Exactly solvable pieces for the spin-1 Heisenberg model on the bilayer kagome lattice, J = (1, 1/4)

Spins 1 sit on the infinite bilayer kagome lattice. Its 2D cell has six sites (A1 to A6), and A2(0,1) is A2 shifted by (0,1) cells. Each cell's 15 bonds form two symmetry classes:
class 1, J₁ = 1: A1–A2, A1–A2(0,1), A1–A3, A1–A3(−1,1), A2–A3, A2–A3(−1,0), A4–A5, A4–A5(−1,1), A4–A6, A4–A6(0,1), A5–A6, A5–A6(1,0) (in a layer, making separate nets)
class 2, J₂ = 1/4: A1–A4, A2–A6, A3–A5 (rungs, making dimers)
H = Σ J Sᵢ·Sⱼ counts each bond once, with ħ = 1. Bound the ground-state energy per site, e.

Decimal bounds are rounded outwards (lower ones down, upper ones up). Gaps and percentages come from the printed numbers.

Let cₖ be the mean of ⟨S·S⟩ over class k. The classes have 2 and 1/2 bonds per site, so e = 2c₁ + (1/8)c₂. An operator inequality on a small piece, averaged over its symmetry copies, constrains c₁ and c₂ in any state. Minimizing e under such constraints gives a lower bound. A piece's sites are numbered as listed, and a sum of spins shares its letter with its quantum number.

Single bonds allow −2 ≤ c₁, c₂ ≤ 1, so e ≥ −17/4, with the optimum c = (−2, −2).

Stars.
(a) On the four-arm star {A1, A2, A3, A2(0,1), A3(−1,1)}, K = S₂+S₃+S₄+S₅ and T = S₁+K give S₁·K = (1/2)T(T+1) − (1/2)K(K+1) − 1, with minimum −5 at (K, T) = (4, 3) (next −4 at (3, 2), then −3 at (2, 1)). Its four bonds of class 1 give 4c₁ ≥ −5, which the last optimum's −8 violates.
(b) On the five-arm star {A1, A2, A3, A4, A2(0,1), A3(−1,1)}, K = S₂+…+S₆ and T = S₁+K give S₁·K = (1/2)T(T+1) − (1/2)K(K+1) − 1, with minimum −6 at (K, T) = (5, 4) (next −5 at (4, 3), then −4 at (3, 2)). Its bonds 1–2, 1–3, 1–5, 1–6 (class 1) and 1–4 (class 2) give 4c₁ + c₂ ≥ −6, which the last optimum's −10 violates.
By (a) and (b), e = (3/8)(4c₁) + (1/8)(4c₁ + c₂) ≥ −15/8 − 3/4 = −21/8, now at c = (−5/4, −1).

Simplices.
(c) On the triangle {A1, A2, A3}, T = S₁+S₂+S₃ gives S₁·S₂ + S₁·S₃ + S₂·S₃ = (1/2)T(T+1) − 3, with minimum −3 at T = 0 (next −2 at 1, then 0 at 2). Its three bonds of class 1 give 3c₁ ≥ −3, which the last optimum's −15/4 violates.
By (b) and (c), e = (1/8)(4c₁ + c₂) + (1/2)(3c₁) ≥ −3/4 − 3/2 = −9/4, now at c = (−1, −2).

Complete multipartite pieces gain nothing, as c = (−1, −2) still satisfies the one inequality kept for these pieces: 2c₁ + 2c₂ ≥ −6, from equal weights on the square {A1, A5, A3, A4} (opposite corners first).

Pieces with weighted inner bonds.
(d) On the bow tie {A1, A2, A3, A2(0,1), A3(−1,1)}, K = S₂+S₃, L = S₄+S₅, M = K+L and T = S₁+M give 2S₁·M + S₄·S₅ + S₂·S₃ = T(T+1) − M(M+1) + (1/2)L(L+1) + (1/2)K(K+1) − 6, with minimum −8 at (K, L, M, T) = (1, 1, 2, 1), (1, 2, 3, 2) and (2, 2, 4, 3) (next −7 at (0, 1, 1, 0) and (0, 2, 2, 1)), up to swapping like groups of sites. Its six bonds of class 1, counted with their weights, give 10c₁ ≥ −8, which the last optimum's −10 violates.
(e) On the 6-site piece {A1, A4, A2, A3, A2(0,1), A3(−1,1)}, K = S₃+S₄, L = S₅+S₆, M = S₂+K+L and T = S₁+M give 2S₁·M + S₅·S₆ + S₃·S₄ = T(T+1) − M(M+1) + (1/2)L(L+1) + (1/2)K(K+1) − 6, with minimum −10 at (K, L, M, T) = (1, 1, 3, 2), (1, 2, 4, 3) and (2, 2, 5, 4) (next −9 at (0, 1, 2, 1) and (0, 2, 3, 2)), up to swapping like groups of sites. Its bonds 1–3, 1–4, 1–5, 1–6, 3–4, 5–6 (class 1) and 1–2 (class 2), counted with their weights, give 10c₁ + 2c₂ ≥ −10, which the last optimum's −14 violates.
By (d) and (e), e = (11/80)(10c₁) + (1/16)(10c₁ + 2c₂) ≥ −11/10 − 5/8 = −69/40, now at c = (−4/5, −1).

Trial states give upper bounds.
Point the spins in a plane, with A1 at 0°, A2 at 120°, A3 at 240°, A4 at 180°, A5 at 60°, A6 at 300° in every cell. Then c₁ = cos 120° and c₂ = cos 180°, so e ≤ −9/8 = −1.125.
Put A3, A4 and A6 down and A1, A2 and A5 up in every cell. Then 8 of 12 and 3 of 3 bonds are antiparallel, so c = (−1/3, −1) and e ≤ −19/24 < −0.7916.
On each antiparallel bond of class 1, with i up and j down, now apply exp(−2iθ SˣᵢSʸⱼ), and write s = sin θ, u = cos θ. These gates commute, and a partner of spin S shortens a site's mean spin by u^(2S). Summing 2S over a site's partners gives m = 4 (A1, A2, A4, A6) and 8 (A3, A5). With g = uᵐ⁻¹, a gated bond's ⟨S·S⟩ is multiplied by gᵢgⱼ + s(gᵢ + gⱼ), and any other's by u^(2S) for each partner that its ends don't share:
  c₁ = (1/3)u⁴ − (2/3)u¹⁰ − (2/3)su³ − (2/3)su⁷
  c₂ = −(2/3)u⁸ − (1/3)u¹⁶
At s = 0.2, c ≈ (−0.47738, −0.80669) and e ≤ −1.0555.
Or isolate the triangles {A1, A2, A3} and {A4, A5, A6}, repeated in every cell. Rotation-averaged ground states make all other bonds vanish. On {A1, A2, A3}, the levels are those of (c). So e ≤ (−2 × 3)/6 = −1.

Each row keeps the pieces above it, except in the last column. Gaps run from the exact fractions above to the −9/8 of the coplanar state, relative to its magnitude.
pieces added | inequalities kept for these pieces (the strongest for each left side) | e ≥ | gap | e ≥ from these and single bonds
single bonds | 4 | −4.2500 | 278% | −4.2500
stars | 5 | −2.6250 | 133% | −2.6250
simplices | 1 | −2.2500 | 100% | −2.2500
complete multipartite pieces | 1 | −2.2500 | 100% | −4.1250
pieces with weighted inner bonds | 13 | −1.7250 | 53% | −1.7250
The last column also rests on:
  for simplices, e = (1/8)c₂ + (2/3)(3c₁) ≥ −1/4 − 2 = −9/4
  for complete multipartite pieces, e = (15/8)c₁ + (1/16)(2c₁ + 2c₂) ≥ −15/4 − 3/8 = −33/8
Of the inequalities kept in all rows together, 14 aren't printed above, as no bound in the table needs them.

So −1.7250 ≤ e ≤ −1.1250. The coplanar state, with c = (−1/2, −1), leaves slack 3 in (d) and 3 in (e). Multiplied by 11/80 and 1/16, that is 69% and 31% of the gap of 3/5. With e ≤ −9/8, single bonds and the lettered inequalities force −0.800 ≤ c₁ ≤ −0.437.

Varying J₂ alone needs no new inequality. The bound is then a broken line:
J₂ | optimal c | e ≥
0 to 4/5 | (−4/5, −1) | −8/5 − (1/2)J₂
4/5 to 2 | (−3/5, −2) | −6/5 − J₂